Thermal correlation of the spin-½ XY antiferromagnet on the triangular lattice at T = 10

The infinite triangular lattice has a site at each integer (x,y). Bonds join sites that differ by (1,0), (0,1) or (1,−1). Each site has Pauli matrices X, Y, Z, and H is the sum of XᵢXⱼ + YᵢYⱼ over bonds. Bound ⟨X₁X₂⟩, where spin 1 is on the site at (0,0) and spin 2 is on the site at (1,0), in any equilibrium state at temperature T = 10 that has all of H's symmetries.

Bounds are rounded outwards (lower ones down, upper ones up), and the gaps between them come from the printed numbers.

In equilibrium no local operator a can lower the free energy, which gives the energy–entropy balance ⟨a†[H,a]⟩/T ≥ ⟨a†a⟩ ln(⟨a†a⟩/⟨aa†⟩). The right side is convex, and so at least its tangent (1 + t)⟨a†a⟩ − c⟨aa†⟩ whenever c ≥ eᵗ.

Number the nearby sites 3 = (−1,0), 4 = (0,1), 5 = (0,−1), 6 = (1,−1), 7 = (−1,1), 8 = (2,0), 9 = (1,1), 10 = (2,−1). Then [H, X₁] = −2iZ₁Y₂ − 2iZ₁Y₃ − 2iZ₁Y₄ − 2iZ₁Y₅ − 2iZ₁Y₆ − 2iZ₁Y₇ and [H, Z₁] = −2iY₁X₂ − 2iY₁X₃ + 2iX₁Y₂ + 2iX₁Y₃ − 2iY₁X₄ − 2iY₁X₅ + 2iX₁Y₄ + 2iX₁Y₅ − 2iY₁X₆ − 2iY₁X₇ + 2iX₁Y₆ + 2iX₁Y₇, and so on. Symmetry, with complex conjugation, reduces the averages needed below to m₁ = ⟨X₁X₂⟩. Each inequality is scaled to whole numbers.

For a lower bound:
The positive operator (1 + X₂X₄)(1 + X₁X₄) gives 1 + 3m₁ ≥ 0.
So m₁ ≥ −1/3.

For an upper bound:
a = Z₂ has ⟨a†a⟩ = 1, ⟨aa†⟩ = 1 and ⟨a†[H,a]⟩ = −24m₁, and with t = 0, c = 1 gives −m₁ ≥ 0.
So m₁ ≤ 0.

Imposing this for every a on k connected sites, at 12 equally spaced t up to ±0.6875, with stationarity and positive density matrices on k + 1 sites, is a semidefinite program. Gaps are relative to the size of a 14-site cluster's uncertified −0.081.
k | shapes of k sites | unknown averages | m₁ ≥ | m₁ ≤ | gap | time
1 | 1 | 2 | −1.000 | 0.001 | 1236% | 0.1 s
2 | 1 | 6 | −0.299 | −0.047 | 311% | 0.1 s
3 | 3 | 71 | −0.145 | −0.054 | 112% | 2 s

At k = 3, the range is [−0.334, 0.636] without the balance inequalities, [−0.286, −0.054] with only the negative t, [−0.145, −0.049] with only the positive t, and [−0.152, −0.054] with four t up to ±0.5625. Leaving out stationarity changes neither end by as much as 0.001. At other temperatures, with the t spaced to suit, it is [−0.027, −0.021] at T = 40, [−0.060, −0.036] at T = 20, [−0.298, −0.073] at T = 5 and [−0.331, −0.087] at T = 5/2.